Torsional levels of 2,3-butanedione

Let φ be the O–C–C–O dihedral angle of 2,3-butanedione (SMILES CC(=O)C(C)=O). In cm⁻¹, on 2π-periodic functions,

H = −F d²/dφ² + V, F = 0.682, V = 1352 + 1108 cos φ − 255 cos 2φ − 6 cos 3φ + 41 cos 4φ + 36 cos 5φ.

V was fitted to MP2/def2-TZVP energies along a relaxed scan (rms error 3 cm⁻¹), and F to the inverse reduced moment of inertia; the rounded numbers define H. Let E₀ < E₁ < … be the levels whose states are even in φ. Bound the ground level E₀ and the spacings above it, and find what they prove about the shape of 2,3-butanedione. All claims are about this model, not about experiment.

Bounds, including derived ones, the tabulated min U and any figure marked "at least", are rounded outwards (lower ones down, upper ones up). Percentages come from the printed numbers.

Between 0° and 180°, V peaks at 0° (2276.0). The well at 180° has V = 0.000 and V″ = 2318.00, so its harmonic quantum is √(2·0.682·2318.00) = 56.229 and its harmonic ground level 28.115.

For any S(φ), Barta's inequality with exp S gives E₀ ≥ min U, where U = V − 0.682(S″ + S′²). A cosine series S makes U a polynomial in cos φ, whose minimum is checked by Sturm's theorem.

S = −39.73 cos φ gives U ≈ 813.741 + 1080.904 cos φ + 283.259 cos 2φ − 6.000 cos 3φ + 41.000 cos 4φ + 36.000 cos 5φ, with the minima 27.193 at 141° and 27.096 at 180°.

S = −30.5195 cos φ + 2.5648 cos 2φ gives a U with the minima 27.81103 at 169° and 27.81107 at 180°.

S = −51.12239 cos φ − 5.692065 cos 2φ − 1.38092 cos 3φ gives a U with the minima 27.81430 at 64°, 27.81361 at 169° and 27.81360 at 180°.

cosines in S | best min U found | distance to the upper bound 27.815061, relative to the zero-point energy 27.8 | time
1 | 27.09 | 2.6% | 80 ms
2 | 27.8110 | 0.015% | 100 ms
3 | 27.8136 | 0.0053% | 200 ms
4 | 27.815041 | 7.2×10⁻⁵% | 300 ms

Excited levels need another argument. Keep cos mφ for m ≤ M. Within the omitted waves H ≥ 0.682m², and only the first 5 of them couple back, so a finite matrix bounds every level from below. That floor passes E₁ only from m ≈ √(136.7/0.682) = 14.2. The upper ends are Ritz values, and the results after this table use M = 40.

M | E₀ | E₁ | time
8 | [−243, 41] | [50, 284] | 7 ms
16 | [−106, 28] | [28, 143] | 10 ms
24 | [27.81448, 27.81514] | [118, 137] | 20 ms
32 | [27.815060, 27.815061] | [136.743493, 136.743502] | 30 ms
40 | [27.815060, 27.815061] | [136.743498, 136.743499] | 40 ms

In this table Barta's bound with 4 cosines is passed at M = 32. The lowest harmonic level, 28.115, is too high by at least 0.29.

With E₁ in [136.743498, 136.743499], the spacing E₁ − E₀ is 108.92 to 108.93. The same truncation works in the other sector, where the bounds are subtracted before rounding. Among sin mφ, the lowest level is 55.040 to 55.041 above E₀. E₀ is about 2248.2 below the lowest peak, at 0°.

Gaps and ratios use the printed bounds unless stated. Intermediate decimals and uncertified values are each rounded from full precision.